Gap at charge neutrality of a Dirac cone in an oblique superlattice with plane group p2

In the infinite plane, H = σ·p + U + mσz with p = −i∇ and

U = −0.2 C₁ + 0.2 C₂
m = 0.3
C₁ = cos y
C₂ = cos(x − y)

The coordinates are the phases of the reciprocal basis vectors b₁ and b₂, the second anticlockwise of the first, and energies are in units of ħ|b₁| times the cone's velocity. Reciprocal vectors G = (h, j) have integer entries, and |G|² = h² + 0.5hj + 1.5j². Number the bands in order as …, −1, 1, …, continuing from the bare cones. Bound Δ = min E₁(k) − max E₋₁(k). Γ is the point k = 0.

Bounds, including those on ‖W‖ and |k| below, are rounded outwards (lower ones down, upper ones up). Percentages and bounds on Δ come from the printed numbers.

Term-by-term estimates bound the two entries of W = U + mσz: −0.1 ≤ 0.3 − 0.2 C₁ + 0.2 C₂ ≤ 0.7 and −0.7 ≤ −0.3 − 0.2 C₁ + 0.2 C₂ ≤ 0.1. So ‖W‖ ≤ 0.7.

H has no lowest level, so a truncated matrix A gives no bound by itself. In the window |E| < 0.81, and for |k| ≤ 0.723, an omitted wave keeps a margin d = |G| − 0.723 − 0.7 − 0.81. If every d is positive, the omitted block of H − E has an inverse between ±1/d, even while W is being switched on. So by the Schur complement, with N states kept, bands −1 and 1 lie between levels N/2 and N/2 + 1 of A − R and the same levels of A + R, where R = Σ W|p⟩⟨p|W/d over the omitted states. A bound counts only if it falls inside the window. Where a coarse search puts the edges:

states | least d | E₋₁ at (0, 0), in A | certified | E₁ at (0, 0), in A | certified
18 | (√4 − 0.723) − 1.51 ≈ −0.23 | −0.2862 | no bound | 0.2862 | no bound
46 | (√9 − 0.723) − 1.51 ≈ 0.77 | −0.28593 | [−0.28594, −0.28592] | 0.28593 | [0.28592, 0.28594]

In A, E₋₁ is too low with 18 states, and E₁ is too high with 18 states. The lattice's symmetries, with the spin turned to match, leave 1/2 of the zone, a polygon with corners (3/23, −12/23), (−3/23, 12/23), (14/23, −10/23), (9/23, 10/23) and (9/23, −13/23).

k | bare cones | E₋₁ | E₁
(0, 0) | 0, 0 | [−0.286, −0.285] | [0.285, 0.286]
(1/2, 0) | −0.50, 0.50 | [−0.549, −0.548] | [0.548, 0.549]
(0, 1/2) | −0.61, 0.61 | [−0.624, −0.623] | [0.623, 0.624]
(1/2, −1/2) | −0.71, 0.71 | [−0.698, −0.697] | [0.697, 0.698]
(3/23, −12/23) | −0.63, 0.63 | [−0.633, −0.631] | [0.631, 0.633]
(14/23, −10/23) | −0.72, 0.72 | [−0.693, −0.691] | [0.691, 0.693]

A is affine in k. On a triangle, the top Ritz value of A + R in the centre's states up to band −1 is convex, and so greatest at a corner. Six triangles give E₋₁ ≤ −0.232:

corners | top Ritz value there
(−3/46, 6/23), (−3/23, 12/23), (9/46, 5/23) | −0.410, −0.613, −0.406
(0, 0), (−3/46, 6/23), (9/46, 5/23) | −0.232, −0.396, −0.421
(3/23, −12/23), (0, 0), (9/23, 10/23) | −0.307, −0.247, −0.414
(3/23, −12/23), (14/23, −10/23), (9/23, −13/23) | −0.595, −0.657, −0.690
(3/23, −12/23), (14/23, −10/23), (9/23, 10/23) | −0.426, −0.638, −0.265
(9/46, 5/23), (−3/23, 12/23), (9/23, 10/23) | −0.431, −0.576, −0.655

For E₁, add to A − R a large multiple of the projector on the centre's states up to band −1. By its rank, the least eigenvalue is still at most the level that bounds E₁. That is concave, and so least at a corner. Six triangles give E₁ ≥ 0.231:

corners | least eigenvalue there
(−3/46, 6/23), (−3/23, 12/23), (9/46, 5/23) | 0.410, 0.613, 0.406
(0, 0), (−3/46, 6/23), (9/46, 5/23) | 0.231, 0.396, 0.421
(3/23, −12/23), (0, 0), (9/23, 10/23) | 0.301, 0.247, 0.408
(3/23, −12/23), (14/23, −10/23), (9/23, −13/23) | 0.594, 0.656, 0.690
(3/23, −12/23), (14/23, −10/23), (9/23, 10/23) | 0.422, 0.637, 0.257
(9/46, 5/23), (−3/23, 12/23), (9/23, 10/23) | 0.431, 0.575, 0.655

Conversely, E₋₁ ≥ −0.285935 at Γ and E₁ ≤ 0.285935 there too, so Δ ≤ 0.571870. The slack is the distance to that, as a share of its size. Now bisect the worst cell repeatedly, each half keeping its parent's bound if that is better.

triangles | max E₋₁ ≤ | min E₁ ≥ | Δ ≥ | slack | time
6 + 6 | −0.232 | 0.231 | 0.463 | 19% | 60 ms
24 + 24 | −0.277 | 0.277 | 0.554 | 3.1% | 0.3 s
100 + 100 | −0.285928 | 0.285928 | 0.571856 | 0.0024% | 1.3 s

So 0.571856 ≤ Δ ≤ 0.571870. Discarding the cells whose bounds rule them out puts the maximum within 0.004 of Γ and the minimum within 0.004 of Γ, up to symmetry.